Proving the ground-state spin of a linear trimer of e_g ions with six electrons as the crystal field varies

The cluster has six orbitals and six electrons, with model parameters in eV:
- ions A, B and C: orbitals z² and x²−y² at ε = 0; U = 4, J = 0.8
Each atom has Σ εᵢnᵢ + U Σ nᵢ↑nᵢ↓, plus Kanamori's (U − 5J/2)nᵢnⱼ − 2J Sᵢ·Sⱼ + J(c†ᵢ↑c†ᵢ↓cⱼ↓cⱼ↑ + h.c.) for each pair of its orbitals. The hopping −t Σσ (c†ᵢσ cⱼσ + h.c.) has t = 0.6 for A(z²)–B(z²) and B(z²)–C(z²); t = 0.3 for A(x²−y²)–B(x²−y²) and B(x²−y²)–C(x²−y²).

Let H(λ) be this Hamiltonian with λ eV added to the levels of A(x²−y²), B(x²−y²) and C(x²−y²). E(S) is the finite model's lowest energy with six electrons and total spin S. Which spin is lowest at each point of 1.5 ≤ λ ≤ 4?

Lower bounds are rounded down, intervals where the spin is proved are rounded inwards, and those that contain a crossing outwards. Percentages come from the printed intervals.

Values on a grid prove nothing in between, but each E is a minimum of functions linear in λ, and so is concave. It therefore lies above the chord through any two lower bounds, between their points, and below the straight line ⟨H(λ)⟩ of any one trial state, whose slope is that state's occupation of the raised orbitals. The lower bounds below come from verified Cholesky factorizations (the numbers of multiplets are 175 for S = 0 and 189 for S = 1; 0.6 s in all), and the lines from the lowest state at each point, rounded upwards.

λ | E(0) ≥ | line above E(0) | E(1) ≥ | line above E(1) | other spins ≥
1.5 | 8.9330 | 4.4332 + 3λ | 8.8355 | 4.3371 + 2.999λ | 9.0114
2 | 10.4330 | 4.4332 + 3λ | 10.3342 | 4.3465 + 2.994λ | 10.5114
2.135 | 10.7450 | 6.3774 + 2.0458λ | 10.7378 | 4.3706 + 2.9824λ | 10.9000
2.2 | 10.8779 | 6.3881 + 2.0409λ | 10.9310 | 4.4329 + 2.9538λ | 11.0332
2.4 | 11.2834 | 6.4747 + 2.0037λ | 11.3080 | 8.6317 + 1.1152λ | 11.4420
2.5 | 11.4786 | 6.8777 + 1.8405λ | 11.4183 | 8.6838 + 1.0939λ | 11.6460
2.69 | 11.6288 | 11.0902 + 0.2003λ | 11.6244 | 8.725 + 1.078λ | 12.0327
2.7 | 11.6308 | 11.1132 + 0.1918λ | 11.6352 | 8.7266 + 1.0773λ | 12.0530
4 | 11.7577 | 11.5105 + 0.0619λ | 13.0029 | 8.8615 + 1.0354λ | 14.6824

The lines above E(0) from λ = 2.7 and 4 meet at λ ≈ 3.0585, at a height of 11.6998. The nearest rival chord, under E(1), is at 12.0124 there and clears both ends too, so S = 0 on that whole interval. Between λ = 2.135 and 2.2, the chord under E(0) minus the line 4.3706 + 2.9824λ above E(1) goes from 0.006976 to −0.05398, which gives S = 1 from 2.135 up to 2.1424. Between λ = 2.4 and 2.5, the chord under E(1) minus the line 6.4747 + 2.0037λ above E(0) goes from 0.02442 to −0.06565, which gives S = 0 from 2.4 up to 2.4271. The points were chosen one at a time, each near the middle of a long stretch that was still open. Using every interval's chords and the lines from its two ends, they decide this much:

point added | proved | share of the range left open
1.5 and 4 | S = 1 on (1.5, 1.55); S = 0 on (3.23, 4) | 67%
2 | S = 1 on (1.5, 2.04); S = 0 on (3.03, 4) | 40%
2.5 | S = 1 on (1.5, 2.1) and (2.44, 2.56); S = 0 on (2.75, 4) | 21%
2.2 | S = 1 on (1.5, 2.12) and (2.44, 2.56); S = 0 on (2.15, 2.32) and (2.75, 4) | 14%
2.7 | S = 1 on (1.5, 2.128) and (2.434, 2.685); S = 0 on (2.144, 2.327) and (2.696, 4) | 5.4%
2.4 | S = 1 on (1.5, 2.128) and (2.43, 2.685); S = 0 on (2.144, 2.427) and (2.696, 4) | 1.2%
2.135 | S = 1 on (1.5, 2.142) and (2.43, 2.685); S = 0 on (2.143, 2.427) and (2.696, 4) | 0.60%
2.69 | S = 1 on (1.5, 2.1424) and (2.4297, 2.6948); S = 0 on (2.143, 2.4271) and (2.6953, 4) | 0.15%

The triplet and the singlet cross somewhere in 2.1424 ≤ λ ≤ 2.1430. At λ = 2.135 their lines' slopes are 2.9824 and 2.0458, so raising λ favours the singlet. The singlet and the triplet cross somewhere in 2.4271 ≤ λ ≤ 2.4297. At λ = 2.4 their lines' slopes are 2.0037 and 1.1152, so raising λ favours the triplet. The triplet and the singlet cross somewhere in 2.6948 ≤ λ ≤ 2.6953. At λ = 2.7 their lines' slopes are 1.0773 and 0.1918, so raising λ favours the singlet.